The hyperfine ground state of an organic radical with 27 nuclei

A spin 1/2, S₁, has H = Σ A S₁·I (model values, MHz) with 2 × ¹⁹F (I = 1/2, A = 24), 3 × ¹H (I = 1/2, A = 10), 4 × ¹H (I = 1/2, A = −6), 2 × ¹H (I = 1/2, A = −8), 6 × ²H (I = 1, A = −12), 3 × ¹³C (I = 1/2, A = −20), 4 × ¹H (I = 1/2, A = −30) and 3 × ¹⁴N (I = 1, A = −40). Bound the lowest energy E₀.

Bounds are rounded outwards (lower ones down, upper ones up), term by term in the sums for δ and for the coupled state. Errors come from the printed bounds.

E₀ is at least the sum of the minima of H's parts, and for spins a ≤ b a dot product lies between −a(b+1) and ab. Nucleus by nucleus, E₀ ≥ −2×24×(1/2)×(1/2 + 1) − 3×10×(1/2)×(1/2 + 1) − 4×6×(1/2)×(1/2) − 2×8×(1/2)×(1/2) − 6×12×(1/2)×1 − 3×20×(1/2)×(1/2) − 4×30×(1/2)×(1/2) − 3×40×(1/2)×1 = −209.5.

Call the groups' total spins S₂ to S₉. A star of bonds has no sign problem, so by Perron–Frobenius the ground state has each at its largest size, K = 2×1/2 = 1 for S₂, 3×1/2 = 3/2 for S₃, 4×1/2 = 2 for S₄, 2×1/2 = 1 for S₅, 6×1 = 6 for S₆, 3×1/2 = 3/2 for S₇, 4×1/2 = 2 for S₈ and 3×1 = 3 for S₉. Lieb–Mattis gives its total spin, S = |1 + 3/2 − 2 − 1 − 6 − 3/2 − 2 − 3 − 1/2| = 27/2. The collinear state gives E₀ ≤ −(1/2)×(24×1 + 10×3/2 + 6×2 + 8×1 + 12×6 + 20×3/2 + 30×2 + 40×3) = −170.5, and group by group E₀ ≥ −24×(1/2)×(1 + 1) − 10×(1/2)×(3/2 + 1) − 6×(1/2)×2 − 8×(1/2)×1 − 12×(1/2)×6 − 20×(1/2)×(3/2) − 30×(1/2)×2 − 40×(1/2)×3 = −187.5.

Slice the couplings into nested layers, each with one coupling to a sum of spins S(…):
  14 S₁·S₂ ≥ −14×(1/2)×(1 + 1) = −14
  10 S₁·S(2,3) ≥ −10×(1/2)×(5/2 + 1) = −17.5
  −6 S₁·S₄ ≥ −6×(1/2)×2 = −6
  −8 S₁·S₅ ≥ −8×(1/2)×1 = −4
  −12 S₁·S₆ ≥ −12×(1/2)×6 = −36
  −20 S₁·S₇ ≥ −20×(1/2)×(3/2) = −15
  −30 S₁·S₈ ≥ −30×(1/2)×2 = −30
  −40 S₁·S₉ ≥ −40×(1/2)×3 = −60
So E₀ ≥ −182.5.

The negative couplings give at least −151, and the positive ones can be treated better. For spin 1/2 and A > 0 the ground state has every group up and the central spin down, mixed with single flip-flops. Its energy is −ΣAK/2 − δ, where the secular equation reads δ = Σ A²K/(2ΣAK + 2δ − A). Here 2ΣAK = 78 and A²K = 24²×1 = 576, 10²×3/2 = 150. The right side falls with δ, so upper and lower bounds alternate, starting from half the largest A:
  δ ≤ 12 gives δ ≥ 576/78 + 150/92 ≥ 7.384 + 1.63 = 9.014
  δ ≥ 9.014 gives δ ≤ 576/72.028 + 150/86.028 ≤ 7.997 + 1.744 = 9.741
  δ ≤ 9.741 gives δ ≥ 576/73.482 + 150/87.482 ≥ 7.8386 + 1.7146 = 9.5532
  δ ≥ 9.5532 gives δ ≤ 576/73.1064 + 150/87.1064 ≤ 7.879 + 1.7221 = 9.6011
So E₀ ≥ −151 − (78/4 + 9.6011) = −180.1011.

From above, couple spins of sizes a and b to c (a ⊗ b → c), step by step. In a coupled state Sᵢ acts as gᵢS(X) (projection theorem), with g = 1 at first. Joining X to Y adds the energy G times the product S(X)·S(Y), where G = Σ A gᵢgⱼ over the bonds between them:
  Align S(1,6,7,8,9) to 13: g = 1/26 for spin 1/2, 3/26 for spin 3/2, 2/13 for spin 2, 3/13 for spin 3 and 6/13 for spin 6, inner bonds −12×3 − 20×0.75 − 30×1 − 40×1.5 = −141.
  S(1,6,7,8,9) with S₂, 13 ⊗ 1 → 12: product (156 − 182 − 2)/2 = −14, G = 24×(1/26) = 12/13, energy −168/13; g scales by (182 − 14)/156 = 14/13 and −1/13.
  S(1,2,6,7,8,9) with S₅, 12 ⊗ 1 → 13: product (182 − 156 − 2)/2 = 12, G = −8×(7/169) = −56/169, energy −672/169; g scales by (156 + 12)/182 = 12/13 and 1/13.
  S(1,2,5…9) with S₃, 13 ⊗ 3/2 → 23/2: product (143.75 − 182 − 3.75)/2 = −21, G = 10×(84/2197) = 840/2197, energy < −8.029; g scales by (182 − 21)/143.75 = 28/25 and −3/25.
  S(1,2,3,5…9) with S₄, 23/2 ⊗ 2 → 27/2: product (195.75 − 143.75 − 6)/2 = 23, G = −6×(2352/54925) < −0.25693, energy < −5.909.
So E₀ ≤ −141 − 168/13 − 672/169 − 8.029 − 5.909 < −171.83, with S = 27/2.

Diagonalizing 1014 states certifies −172.847 ≤ E₀ ≤ −172.846 MHz. Measured from the upper end, and relative to the 2.346 that it gains below the collinear state, the errors are 1562% for nuclei, 625% for groups, 412% for layers, 309% for δ and 43% for the coupled state. At total Sᶻ = 27/2, ⟨Sᶻ⟩ ≈ 0.483 for S₁, −0.920 for S₂, −1.391 for S₃, 1.992 for S₄, 0.995 for S₅, 5.951 for S₆, 1.481 for S₇, 1.967 for S₈ and 2.942 for S₉.